Rotational levels of ²⁴Mg³¹P up to J = 80

For the ⁴Σ⁻ state of ²⁴Mg³¹P, with electron spin ignored, let ρ = r/(2.561 Å) > 0 be the scaled bond length and z = 1 − 1/ρ. At rotational quantum number J, in cm⁻¹,

H_J = 0.1901(−d²/dρ² + J(J + 1)/ρ²) + V, V = 112500z² − 191000z³ − 176000z⁴ − 211000z⁵ + 2900000z⁶.

The constant B = 0.1901 belongs to the reduced mass 13.518 u. V was fitted to B3LYP/def2-TZVPP energies from 2.25 to 3.16 Å (rms error 1 cm⁻¹ about its unrounded minimum) and made to keep a single well outside that range; the rounded numbers define H_J.

Bound the lowest eigenvalue E(J) for J ≤ 80, and the rotational constant B₀ = 0.1901⟨1/ρ²⟩ of the J = 0 state. All claims are about this model, not about experiment.

Bounds, including the coefficients of linear ones, the range of B₀'s percentage change and any figure marked "at least", are rounded outwards (lower ones down, upper ones up). Gaps and percentages come from the printed numbers.

By Sturm's theorem V ≥ 57010(z − 0.00052)² − 0.04 for all z < 1. The right side is Kratzer's potential, 57010/ρ² − 113960.7/ρ + 56950.69. Its 1/ρ² term joins the centrifugal one, leaving a Coulomb problem at any J. With g = 57010/0.1901 = 299894.792 and n = ½ + √(g + (J + ½)²),

E(J) ≥ 57010·0.99948²·(1 − g/n²) − 0.04.

At J = 0, n = 548.126736 and E ≥ 103.8; at J = 80, n = 554.011556 and E ≥ 1305.1. The curve 56000z², also under V and with its own g = 294581.799, gives a lower bound β on the next level when n is raised by 1.

Trial functions ρ^p exp(−bρ) have rational moments. For J = 0 take p = 765.3 and b = 763, so that (1530.6 − k)⟨zᵏ⁺¹⟩ = (4.6 − 2k)⟨zᵏ⟩ + k⟨zᵏ⁻¹⟩ and ⟨z⟩ = 0.00301, ⟨z²⟩ = 0.00065887, ⟨z³⟩ = 4.19×10⁻⁶, ⟨z⁴⟩ = 1.29×10⁻⁶, ⟨z⁵⟩ = 8.11×10⁻⁹ and ⟨z⁶⟩ = 4.20×10⁻⁹. The kinetic energy is 0.1901·763²/1529.6 = 72.352 and ⟨V⟩ = 74.123 − 0.800 − 0.227 − 0.002 + 0.012. The sum ε, rounded up below, is an upper bound, and with the variance σ² Temple's lower bound is ε − σ²/(β − ε).

J | Kratzer's bound | p | b | ε | σ² | β | Temple's bound
0 | 103.8 | 765.3 | 763 | 145.46 | 61.8 | 308.3 | 145.07
20 | 183.2 | 762.8 | 760 | 224.82 | 62.9 | 387.3 | 224.43
40 | 412.7 | 760.4 | 756 | 454.70 | 63.1 | 615.7 | 454.29
60 | 788.6 | 755 | 748 | 833.16 | 64.5 | 989.8 | 832.74
80 | 1305.1 | 746.7 | 736 | 1357.01 | 66.6 | 1503.7 | 1356.54

At J = 80 the gap between the bounds, relative to the rotational energy 1212, is 4.3% with Kratzer's curve (200 ms) and 0.039% with Temple's (60 ms, given β). Mixing in the powers ρ^(p−2) to ρ^(p+2) gives [1356.92181, 1356.92261], or 6.6×10⁻⁵% (4 ms, given β, p and b), and with ρ^(p−4) to ρ^(p+4) the gap is 2.5×10⁻⁷% (6 ms). Those nine functions give 145.387292 ≤ E(0) ≤ 145.387294, 224.747508 ≤ E(20) ≤ 224.747510, 454.618241 ≤ E(40) ≤ 454.618243, 833.081122 ≤ E(60) ≤ 833.081124 and 1356.922520 ≤ E(80) ≤ 1356.922523.

H_J is linear in λ = J(J + 1), so E is a minimum of linear functions and concave in λ. It lies above the chord from λ = 0 to 6480, and below the line given by the J = 0 trial function, whose ⟨1/ρ²⟩ is 1526²/(1530.6·1529.6). For all 81 values of J at once,

145.387 + 0.186965λ ≤ E(J) ≤ 145.46 + 0.189083λ.

At J = 40 (λ = 1640) this reads 452.0096 ≤ E ≤ 455.55612. The chord loses 2.6 there, against 42 for Kratzer's curve.

B₀ is the slope at λ = 0, so it lies between the slopes of the chords on either side. The operator is just as well defined for the unphysical λ = ±¼. Thirteen functions give E ≥ 145.340021207 at λ = −¼, E ≤ 145.387293584 at 0 and E ≥ 145.434565918 at ¼, so 0.18908933 ≤ B₀ ≤ 0.18908951. Zero-point motion thus changes the rotational constant of ²⁴Mg³¹P by −0.5317% to −0.5315%. Dunham's first-order estimate, with ω = 2√(0.1901·112500) and a₁ = −191000/112500 − 2, is B + 3B²(1 + a₁)/ω = 0.1891000, too high by at least 1.0×10⁻⁵.

Concavity also makes the rigid rotor E(0) + B₀λ an upper bound. Its certified excess, beside the usual centrifugal estimate (0.1901²/112500)λ², is:

J | excess | estimate
20 | [0.057300, 0.057381] | 0.056664
40 | [0.87555, 0.87585] | 0.8640
60 | [4.37311, 4.37378] | 4.3030
80 | [13.7636, 13.7648] | 13.488

At J = 80 the estimate is too low by at least 0.27.

Gaps and ratios use the printed bounds unless stated. Intermediate decimals and uncertified values are each rounded from full precision.